Rydberg blockade on a 10-site fragment of the simple cubic lattice, at detuning Δ = 3

Among 10 atoms, the blockaded pairs are 1–3, 1–6, 2–3, 2–7, 3–4, 3–5, 3–8, 4–9, 5–10, 6–8, 7–8, 8–9, 8–10. No such pair may be doubly excited. In units of half the Rabi frequency, H = −Σ σˣᵢ − Δk on the allowed configurations, where k counts excited atoms and Δ = 3. Bound the lowest energy E₀.

Bounds, including those on Hψ/ψ, ⟨k⟩ and the cliques' levels, are rounded outwards (lower ones down, upper ones up). Widths come from the printed bounds.

Keeping the blockade only inside the cliques {1,6}, {2,7}, {3,4}, {5,10}, {8,9} enlarges the space, which can only lower the energy. Each clique is then a superatom whose drive grows as √size, with lowest level −(3 + √(9 + 4×2))/2 > −3.562, so E₀ ≥ −5×3.562 = −17.81.

Off-diagonal elements are ≤ 0, so E₀ ≥ min Hψ/ψ for any ψ > 0 (Barta). The N(k) configurations with k excitations leave at most F(k) atoms free to be excited. Take ψ = 1.78ᵏ. Then Hψ/ψ (last column) is lowest for an excited set that leaves the most free:
k | N | such a set | its free atoms | F | −k/1.78 − 3k − 1.78F ≥
0 | 1 | {} | {1…10} | 10 | −17.8
1 | 10 | {1} | {2,4,5,7,8,9,10} | 7 | −16.03
2 | 32 | {1,2} | {4,5,8,9,10} | 5 | −16.03
3 | 44 | {1,2,4} | {5,8,10} | 3 | −16.03
4 | 24 | {1,2,4,5} | {8} | 1 | −16.03
5 | 2 | {1,2,4,5,8} | {} | 0 | −17.81
So this ψ gives E₀ ≥ −17.81. From above, ψ = 5.4ᵏ weights the rows by N×29.16ᵏ, mostly k = 3 (1.8%), k = 4 (28.6%) and k = 5 (69.5%). The unrounded weights give ⟨k⟩ ≥ 4.6764, so E₀ ≤ −(3 + 2/5.4)⟨k⟩ ≤ −15.76.

Now let ψ be any function of k. Barta gives E₀ ≥ −16.77 if every ratio r(k) = ψ(k+1)/ψ(k) has F(k)r(k) ≤ 16.77 − 3k − k/r(k−1). Rounding each down:
  r(0) = 16.77/10 → 1.677
  r(1) = (16.77 − 3 − 1/1.677)/7 → 1.881
  r(2) = (16.77 − 6 − 2/1.881)/5 → 1.941
  r(3) = (16.77 − 9 − 3/1.941)/3 → 2.074
  r(4) = (16.77 − 12 − 4/2.074)/1 → 2.841
and finally 16.77 − 15 − 5/2.841 ≈ 0.010 ≥ 0. This is a tridiagonal eigenproblem with squared off-diagonals (k+1)F(k) = 10, 14, 15, 12, 5. Rayleigh's upper bound replaces F(k) by its mean (k+1)N(k+1)/N(k), giving 10, 2²×32/10 ≈ 12.8, 3²×44/32 ≈ 12.4, 4²×24/44 ≈ 8.73, 5²×2/24 ≈ 2.08.

Barta's and Rayleigh's bounds, each optimized separately, with parameters counted after symmetry and widths relative to the 1.5235 that driving provably gains below −15:
  ψ(k), from the two tridiagonal eigenvalues (5 parameters): [−16.7642, −15.9002], 57%
  a factor per excited atom (2 parameters): [−17.8078, −16.2713], 101%
  × a function of k (6 parameters): [−16.7642, −16.2730], 32%
  × a factor per free atom (8 parameters): [−16.5718, −16.5203], 3.4%
  × second-neighbour pair factors (9 parameters): [−16.5265, −16.5229], 0.24%
  eigenvector (all 113 configurations): [−16.5236, −16.5235]

Eigenvectors also give E₀ ≥ −15.3899 at Δ = 2.75 and −17.6721 at 3.25. By concavity in Δ, the ground state's ⟨k⟩ lies between 4(16.5235 − 15.3899) = 4.5344 and 4(17.6721 − 16.5235) = 4.5944. So a measurement finds one of the 2 maximum independent sets with probability ≥ ⟨k⟩ − 4 ≥ 0.5344 (numerically 0.64).